How low can the lattice energy of rigid-ion La₂Th₂O₇ be, over all crystal structures?

Ions are modelled as classical hard spheres with central point charges: La³⁺ of radius 1.15 Å, Th⁴⁺ of radius 1.05 Å and O²⁻ of radius 1.4 Å. Two ions that don't overlap have the energy Z_i Z_j/r, with r in Å, so the unit is e²/(4πε₀ Å), about 14.4 eV. The radii only define a model, which needn't reproduce a real compound. Bound E₀, the infimum of the Ewald energy per formula unit over all periodic arrangements with the composition La₂Th₂O₇, at any density and with any cell.

Bounds are rounded outwards (lower ones down, upper ones up), and the separate crystals' energies up. Gaps come from the printed bounds, as does the final percentage saved, which is rounded up.

Onsager spreads each charge over its ion's surface. By Newton's theorem no pair energy changes, and the total with the self-energies Z²/(2R) is a nonnegative field energy. So E₀ ≥ −(18/1.15 + 32/1.05 + 28/1.4)/2 ≈ −(15.6522 + 30.4762 + 20)/2 ≥ −33.07. Shells of like sign may overlap, since that only lowers their repulsion. So the cations' shells can grow by δ if the anions' shrink by δ. The best δ solves 18/(1.15 + δ)² + 32/(1.05 + δ)² = 28/(1.4 − δ)², and δ = 0.34 gives E₀ ≥ −(18/1.49 + 32/1.39 + 28/1.06)/2 ≈ −(12.0805 + 23.0216 + 26.4151)/2 ≥ −30.76.

The contact distances are La–La 2.3, La–Th 2.2, La–O 2.55, Th–Th 2.1, Th–O 2.45, O–O 2.8, and the radius ratios are 0.82 and 0.75. Each structure type (or its antitype) below has its free parameters tuned within a range and is shrunk until ions touch. Only the nearest shells are listed.
type | O around La | O around Th | touching, to 0.5% | volume (Å³) | E, at most
pyrochlore | 6 at 2.55, 24 at 4.88 | 8 at 2.55, 18 at 4.88 | La–O | 204 | −25.45
The first is Fd-3m (origin choice 1) with a = 11.78, Th at (5/8, 5/8, 5/8), La at (1/8, 1/8, 1/8), O at (0.25, 0, 0) and (1/2, 1/2, 1/2). Separate crystals, La₂O₃ (corundum type, −9.814) + 2 ThO₂ (fluorite type, −8.226 each), give −26.26, which is lower.
The pyrochlore type lies 5.31 above the better smearing bound. No shells overlap in it, so all of that is field energy.

More generally, replace each pair energy by a smooth h_ij(r) that is no larger beyond contact. If the matrix of Fourier transforms ĥ_ij(k) is positive semidefinite, the sum of h over all pairs and self-pairs is a sum of squares over k, so E₀ ≥ −[2h_LaLa(0) + 2h_ThTh(0) + 7h_OO(0)]/2. A semidefinite program takes h_ij as a Gaussian-smoothed pair energy plus a polynomial in r² times a Gaussian, and interval arithmetic verifies it. Its dual is the relaxed optimum, a set of neighbour shells (uncertified, and counted only above 0.02 neighbours) that no crystal need have. Gaps are relative to the best lattice energy found.
method | O touching La | O touching Th | h_LaLa(0), h_ThTh(0), h_OO(0) | lower bound | gap | seconds (per Gaussian width)
ionic radii | – | – | 7.826, 15.238, 2.857 | −33.07 | 26% | –
shifted radii | – | – | 6.040, 11.511, 3.774 | −30.76 | 17% | –
degree 3 | 8.47 | 12.6 | 5.754, 10.914, 3.239 | −28.01 | 6.7% | 0.4
degree 7 | 8.22 | 11.6 | 5.529, 10.515, 3.289 | −27.56 | 5.0% | 0.7
degree 15 | 8.13 | 11.4 | 5.494, 10.459, 3.300 | −27.51 | 4.8% | 0.9
degree 23 | 8.12 | 11.4 | 5.4936, 10.4588, 3.2994 | −27.51 | 4.8% | 2.5
So −27.51 ≤ E₀ ≤ −26.26.

nearest shells | relaxed optimum | pyrochlore type
La around La | 2.48 at 3.77, 1.35 at 5.24 | 6 at 4.16, 12 at 7.21
Th around La | 6.51 at 3.65, 4.15 at 5.11 | 6 at 4.16, 6 at 5.89
O around La | 8.12 at 2.55, 21.7 at 4.78 | 6 at 2.55, 24 at 4.88
Th around Th | 7.19 at 3.53, 4.67 at 4.98 | 6 at 4.16, 12 at 7.21
O around Th | 11.4 at 2.45, 31 at 4.66 | 8 at 2.55, 18 at 4.88
O around O | 9.22 at 2.82, 18 at 4.37 | 5.14 at 2.94, 10.3 at 4.16
Without the hard cores between like charges, the gap grows by less than a hundredth of itself.

So forming La₂Th₂O₇ from the separate crystals above can save at most 4.8% of their lattice energy.